Temple and Schur bounds for Fe₄ as a cubane

All 4 sites are Fe³⁺ (s = 5/2). H = Σ J Sᵢ·Sⱼ over 6 bonds (model values, cm⁻¹):
J = 60 on 1–2, 1–3
J = 40 on 2–3
J = 20 on 2–4
J = 16 on 1–4, 3–4
Bound E(S), the lowest energy of total spin S, and find the ground state's spin.

Bounds are rounded outwards (lower ones down, upper ones up), and the squared elements w and the terms of Schur's sum are rounded up. Errors and differences come from the printed numbers.

With S(…) summing spins, H is H₀ = 40 S₂·S₃ + 60 S₁·S(2,3) + 16 S(1,2,3)·S₄ plus V = 4 S₂·S₄. If S(2,3) and S(1,2,3) have spins a and b, H₀ has Kambe's levels ε = −10 a(a+1) + 22 b(b+1) + 8 S(S+1) − 682.5. Also 4 S₂·S₄ ≥ −4×(5/2)×(5/2 + 1) = −35.

By Weyl, a sector's nth level is at least its nth ε − 35; ρ is this bound for n = 2. Its first Kambe state has ⟨H⟩ = η ≥ E, where each bond of V adds J × projection factors × the dot product of the groups it joins. V's squared elements w to other states follow from 6j symbols, and only nonzero ones are listed. Temple gives E ≥ η − Σw/(ρ − η) if η < ρ. The Schur complement gives E ≥ L if L < ρ and Σ w/(ε − 35 − L) ≤ η − L.

S = 0, 6 multiplets: (a, b) = (5, 5/2) at ε = −790, (4, 5/2) at −690, (3, 5/2) at −610, (2, 5/2) at −550, …
  η = −790 + 4×(6/7)×(−35/4) = −820, and ρ = −725.
  To (4, 5/2) at −690: w = 4²×275/144 < 30.56
  Temple: E ≥ −820 − 30.56/95 ≥ −820.322.
  Schur: L = −820.321 works, as 30.56/95.321 ≤ 0.3207 ≤ 0.321.

S = 1, 15 multiplets: (a, b) = (4, 3/2) at ε = −784, (5, 5/2) at −774, (3, 3/2) at −704, (4, 5/2) at −674, …
  η = −784 + 4×(−21/4) = −805, and ρ = −809.
  To (5, 5/2) at −774: w = 4²×77/54 < 22.815
  To (3, 3/2) at −704: w = 4²×21/4 = 84
  To (4, 5/2) at −674: w = 4²×7/6 < 18.667
  To (3, 5/2) at −594: w = 4²×2/27 < 1.1852
  Temple fails, as η ≥ ρ.
  Schur: L = −812.624 works, as 22.815/3.624 + 84/73.624 + 18.667/103.624 + 1.1852/183.624 ≤ 6.29553 + 1.14094 + 0.18015 + 0.00646 = 7.62308 ≤ 7.624.

Diagonalization certifies −820.27838 ≤ E(0) ≤ −820.27837. Errors from that upper end, relative to η − E ≈ −820 + 820.27837 = 0.27837, with Schur and Ritz keeping the lowest Kambe states exactly:
  Weyl: ≥ −825 (1696%)
  Temple: ≥ −820.322 (16%)
  1 state: ≥ −820.321 (15%), ≤ −820 (100%)
  2 states: ≥ −820.27855 (0.065%), ≤ −820.2770 (0.49%)
  3 states: ≥ −820.27838 (<0.01%), ≤ −820.27836 (<0.01%)
Second-order perturbation theory, −820 − 30.56/100 ≈ −820.306, is too low by 9.9% of η − E.

For other spins Weyl gives E(2) ≥ −787 from (4, 3/2), E(3) ≥ −739 from (4, 3/2), E(4) ≥ −675 from (4, 3/2), and no less for the rest. So S = 0 is lowest, by between −812.624 + 820.27837 = 7.65437 and −805 + 820.27838 = 15.27838 cm⁻¹.